One electron on the bare nuclei of C₄H₉OP (SMILES COC1(P)CC1)

The 15 nuclei of C₄H₉OP are fixed by this idealized Z-matrix, in bohr and degrees:
C1
O2 C1 2.7
C3 O2 2.7 C1 115
P4 C3 3.45 O2 117 C1 85
C5 C3 2.85 O2 118 C1 −65
C6 C5 2.85 C3 60 O2 −105
H7 C1 2.05 O2 111 C3 −60
H8 C1 2.05 O2 111 C3 65
H9 C1 2.05 O2 108 C3 −175
H10 P4 2.65 C3 98 O2 −50
H11 P4 2.65 C3 97 O2 45
H12 C5 2.05 C3 119 C6 105
H13 C5 2.05 C3 119 C6 −105
H14 C6 2.05 C3 120 C5 105
H15 C6 2.05 C3 118 C5 −110
One nonrelativistic electron in ℝ³ has H = −½Δ − Σ Zᵢ/rᵢ in atomic units. We enclose the deepest levels of this ion, C₄H₉OP⁵⁵⁺.

Bounds are rounded outwards (lower ones down, upper ones up). Percentages come from the printed numbers.

Near a nucleus Z, the other 14 attract by Φ + U₁ + U₂ + …, where the multipole Uₗ has the angular mean square (Mₗrˡ)²/(2l+1), so M₁ is the field. Its 1s level should be near e = −Z²/2 − Φ. Distances are shown rounded, but all sums use them unrounded.
O2: Φ = 2×6/2.7 + 15/5.26 + 6/4.76 + 6/4.70 + 2×1/3.93 + 1/3.86 + 1/5.48 + 1/5.36 + 1/5.15 + 1/6.51 + 1/6.46 + 1/5.02 ≈ 11.674, so e ≈ −43.674. The fields, 0.82 from C1, 0.82 from C3, 0.54 from P4, 0.27 from C6 and 10 more, combine to M₁ = 1.66; M₂ = 0.458 and M₃ = 0.207.
P4: Φ = 6/6.59 + 8/5.26 + 6/3.45 + 6/5.41 + 6/5.35 + 1/6.005 + 1/7.62 + 1/8.21 + 2×1/2.65 + 1/7.19 + 1/5.60 + 1/5.54 + 1/7.07 ≈ 8.217, so e ≈ −120.717. The fields, 0.50 from C3, 0.29 from O2, 0.21 from C6, 0.21 from C5 and 10 more, combine to M₁ = 1.33; M₂ = 0.200 and M₃ = 0.066.

Cutting space into disjoint balls and their exterior, with Neumann conditions, lowers every level. For a nucleus alone in a ball of radius d, the slopes of hydrogen's regular s and p solutions at Zd give floors, in units of Z²: P (d = 1) has its first two levels above −0.501×225 and −0.126×225; O (d = 0.7) has its first two levels above −0.503×64 and −0.181×64; C (d = 0.7) has no level under −0.522×36; H (d = 0.6) has no level under −2.557. In P4's ball the others attract by at most Σ Z/(distance − 1) ≈ 6/5.59 + 8/4.26 + 6/2.45 + 6/4.41 + 6/4.35 + 1/5.005 + 1/6.62 + 1/7.21 + 2×1/1.65 + 1/6.19 + 1/4.60 + 1/4.54 + 1/6.07, which rounds up to 10.7. The exterior's potential is harmonic, so it is lowest on some ball's surface. For each ball, here are that attraction, the floors under its first two levels, and the floor under the potential on its surface.
ball | others | first | second | surface
C1 | 13.5 | −32.3 | – | −22.1
O2 | 14.5 | −46.7 | −26.1 | −26.0
C3 | 18.9 | −37.7 | – | −27.5
P4 | 10.7 | −123.5 | −39.1 | −25.7
C5 | 14.9 | −33.7 | – | −23.5
C6 | 14.7 | −33.5 | – | −23.3
H10 (the worst H) | 15.0 | −17.6 | – | −16.7
So at most 2 levels lie under ρ = −39.1, set by P4's second level, and the ground energy is at least −123.5, against −1568 for the united atom. The balls tried give no ρ a full hartree above the 1s levels of C, so those aren't enclosed.

With that count, Temple's lower bound lies about σ²/(−39.1 − e) under the energy of a trial function with variance σ². A plain 1s has σ² ≈ M₁²/Z² + 9M₂²/2Z⁴ + 45M₃²/Z⁶. The factor 1 + Σ Uₗ(1/(lZ²) + r/((l+1)Z)), over l ≤ L, cancels those multipoles and gains about 9M₁²/4Z⁴ + 15M₂²/2Z⁶ + 525M₃²/8Z⁸.
O2: σ² ≈ 1.66²/64 + 0.458²/910 + 0.207²/5825 ≈ 0.043, and with every remainder bounded it is at most 0.044, costing 0.044/4.57 = 0.0096. Polarizing gains 0.0015 + 6.0×10⁻⁶ + 1.7×10⁻⁷, and leaves σ² ≤ 0.00028, 2.7×10⁻⁵, 1.8×10⁻⁵ for L = 1, 2, 3.
P4: σ² ≈ 1.33²/225 + 0.200²/11250 + 0.066²/253125 ≈ 0.0079, and with every remainder bounded it is at most 0.0079, costing 0.0079/81.6 = 9.7×10⁻⁵. Polarizing gains 7.9×10⁻⁵ + 2.6×10⁻⁸ + 1.1×10⁻¹⁰, and leaves σ² ≤ 4.2×10⁻⁶, 6.4×10⁻⁸, 4.5×10⁻⁸ for L = 1, 2, 3.

Lehmann's method treats the 2 functions together: if (H−λ)(H−ρ) is negative on the span of m of them, m levels lie between λ and ρ. Terms between sites are bounded by Cauchy–Schwarz. This and Ritz's upper bounds take 0.3 s of interval arithmetic. The table has each level's enclosure without polarization, its widths before rounding as L grows, and the best enclosure.
level | near | L=0 | widths at L=1, 2, 3 | best | width/Φ
1 | P4 | [−120.717377, −120.717279] | 5×10⁻⁸, 7×10⁻¹⁰, 5×10⁻¹⁰ | [−120.717358168, −120.717358166] | 2×10⁻⁸%
2 | O2 | [−43.6835, −43.6739] | 6×10⁻⁵, 5×10⁻⁶, 3×10⁻⁶ | [−43.675444, −43.675440] | 3×10⁻⁵%

To more digits O2's e is in [−43.6739136, −43.6739135], so level 2 lies between 0.00152 and 0.00154 below it. The balls' −123.5 was 2.3% too low.